The 2sσ level of OB¹²⁺ at R = 1.5 bohr

An electron in ℝ³ has H = −½Δ − 8/r_A − 5/r_B in atomic units, with A and B fixed 1.5 apart. In ξ = (r_A+r_B)/1.5 and η = (r_B−r_A)/1.5, 2sσ has axial angular momentum m = 0, one node in ξ and no node in η. We enclose the 2sσ eigenvalue E.

Bounds are rounded outwards (lower ones down, upper ones up). Gaps and percentages come from the printed numbers, unless stated otherwise.

At R = 0 the level is the 2s state of charge 13, at −169/8. At large R, 2sσ becomes A's n = 2 parabolic state with n₁ = 1, n₂ = 0, at −8. The multipole series −8 − 5/R + 15/(8R²) − 15/(32R³) estimates −10.639, without proof.

With E = −(8/9)p², 2r_Ar_B(H−E) splits into
X = −∂(ξ²−1)∂ + p²(ξ²−1) − 19.5ξ on ξ > 1 and Y = −∂(1−η²)∂ + p²(1−η²) − 4.5η on |η| < 1.
Let α be X's second eigenvalue, and β Y's lowest. Both grow with p, and they cancel at the p of 2sσ. So any p and λ with α ≥ λ ≥ −β prove E ≥ −(8/9)p², and the reverse inequalities prove the reverse.

For a lower bound take p = 3.48 and λ = −2, and put ν = 19.5/2p = 325/116 and x = 6.96(ξ−1). Expand in Laguerre functions, f = e^(−x/2) Σ cₖLₖ(x). X is the diagonal 13.92(k+1/2) − ν(ν−1) − 19.5, plus D†D with D = x d/dx + x/2 − 209/116. D†D is a sum of squares that link neighbouring k. Dropping the squares that reach k ≥ 3 can only lower X + 2. It leaves a diagonal tail ≥ 26.1 and this form, exact in the proof and rounded here:
−15.59c₀² − 1.668c₁² + 12.25c₂² + (1.802c₀ + c₁)² + (0.8017c₁ + 2c₂)².
Gaussian elimination, here and below on the exact form, gives the pivots −12.3 (c₀), 0.238 (c₁), 5.44 (c₂). Each negative one counts an eigenvalue under λ, and with one negative pivot, α ≥ −2.

On series Σ (2l+1)uₗPₗ(η) of Legendre polynomials, Y − 2 has the form Σ [(2l+1)(l²+l−6.5)uₗ² + 4.5(l+1)(uₗ−uₗ₊₁)² + 12.1104(l+1)(l+2)(uₗ−uₗ₊₂)²/(2l+3)]. Dropping the squares that reach l ≥ 6 leaves a tail ≥ 35.5 and this symmetric 6×6 band matrix:
l | diagonal | to l+1 | to l+2 | pivot
0 | 6.074 | −4.5 | −8.074 | 6.07
1 | 14.53 | −9 | −14.53 | 11.2
2 | 48.83 | −13.5 | −20.76 | 18.1
3 | 111.4 | −18 | −26.91 | 32.5
4 | 182.8 | −22.5 | – | 62.8
5 | 307.9 | – | – | 210
With no negative pivot, β ≥ 2 and E ≥ −(8/9)(3.48)² ≥ −10.77.

For an upper bound keep every square, but set the coefficients with k ≥ 3 or l ≥ 6 to zero, which can only raise α and β. At p = 3.45, λ = −2.1 and ν = 65/23, X + 2.1 gives
−15.66c₀² − 1.861c₁² + 11.94c₂² + (1.826c₀ + c₁)² + (0.8261c₁ + 2c₂)² + (−0.1739c₂)²,
with pivots −12.3 (c₀), 0.0923 (c₁), −13.6 (c₂), so α < −2.1. Y − 2.1 gives Σ [(2l+1)(l²+l−6.6)uₗ² + 4.5(l+1)(uₗ−uₗ₊₁)² + 11.9025(l+1)(l+2)(uₗ−uₗ₊₂)²/(2l+3)], which is about −2.8 at (u₀, u₁, u₂, u₃, u₄, u₅) = (16, 11, 6, 2, 1, 0). So β < 2.1 and E < −10.58.

Keeping N Laguerre and L Legendre terms, and tuning p, gives these bounds on E. The spreads are the distances between the two bounds on α, and on β, at the true p.
N | L | α spread | β spread | lower | upper | gap/(−E) | time
0 | 0 | – | – | −17.6 | none | – | 5 ms
3 | 2 | 0.0003 | 8 | −15.1 | −9.3 | 54% | 7 ms
3 | 4 | 0.0003 | 1 | −11.52 | −10.56 | 9.0% | 7 ms
3 | 6 | 0.0003 | 0.03 | −10.680 | −10.659 | 0.20% | 8 ms
3 | 8 | 0.0003 | 0.0002 | −10.66123 | −10.66091 | 0.0030% | 8 ms
4 | 10 | 3×10⁻⁶ | 4×10⁻⁷ | −10.6609752 | −10.6609729 | 2.2×10⁻⁵% | 10 ms
5 | 10 | 7×10⁻⁸ | 4×10⁻⁷ | −10.66097373 | −10.66097346 | 2.5×10⁻⁶% | 5 ms
The first row, with no squares, solves 6p + 9.75/p − 95.0625/p² = 24. With long cuts but one whole group of squares omitted, the bound is −14.0 without p²(1−η²) (31% too low), −11.65 without D†D (9.3% too low) and −11.18 without 4.5(1−η) (4.9% too low). The estimate −10.639 was 0.21% too high.

Uncertified, the eigenfunctions of X and Y for 2sσ have ⟨ξ⟩ = 1.445, ⟨ξ²⟩ = 2.222, ⟨η⟩ = 0.846 and ⟨η²⟩ = 0.740. So ⟨1/r_A⟩ = (4/3)(1.445 + 0.846)/(2.222 − 0.740) = 2.06, ⟨1/r_B⟩ = (4/3)(1.445 − 0.846)/(2.222 − 0.740) = 0.539. Their unrounded values give ⟨−½Δ⟩ = 8.52 and, by the virial theorem, dE/dR = 1.4.

Stretching OB¹²⁺ in 2sσ, cuts that reach a gap of 0.01% before rounding give:
R | p | N | L | E
0.8 | 2.0 | 4 | 6 | [−12.288, −12.287]
1.5 | 3.5 | 3 | 8 | [−10.662, −10.660]
2.5 | 5.5 | 3 | 9 | [−9.7357, −9.7350]
4 | 8.6 | 3 | 11 | [−9.1417, −9.1411]
6 | 13 | 3 | 13 | [−8.7843, −8.7835]
12 | 25 | 3 | 18 | [−8.4044, −8.4038]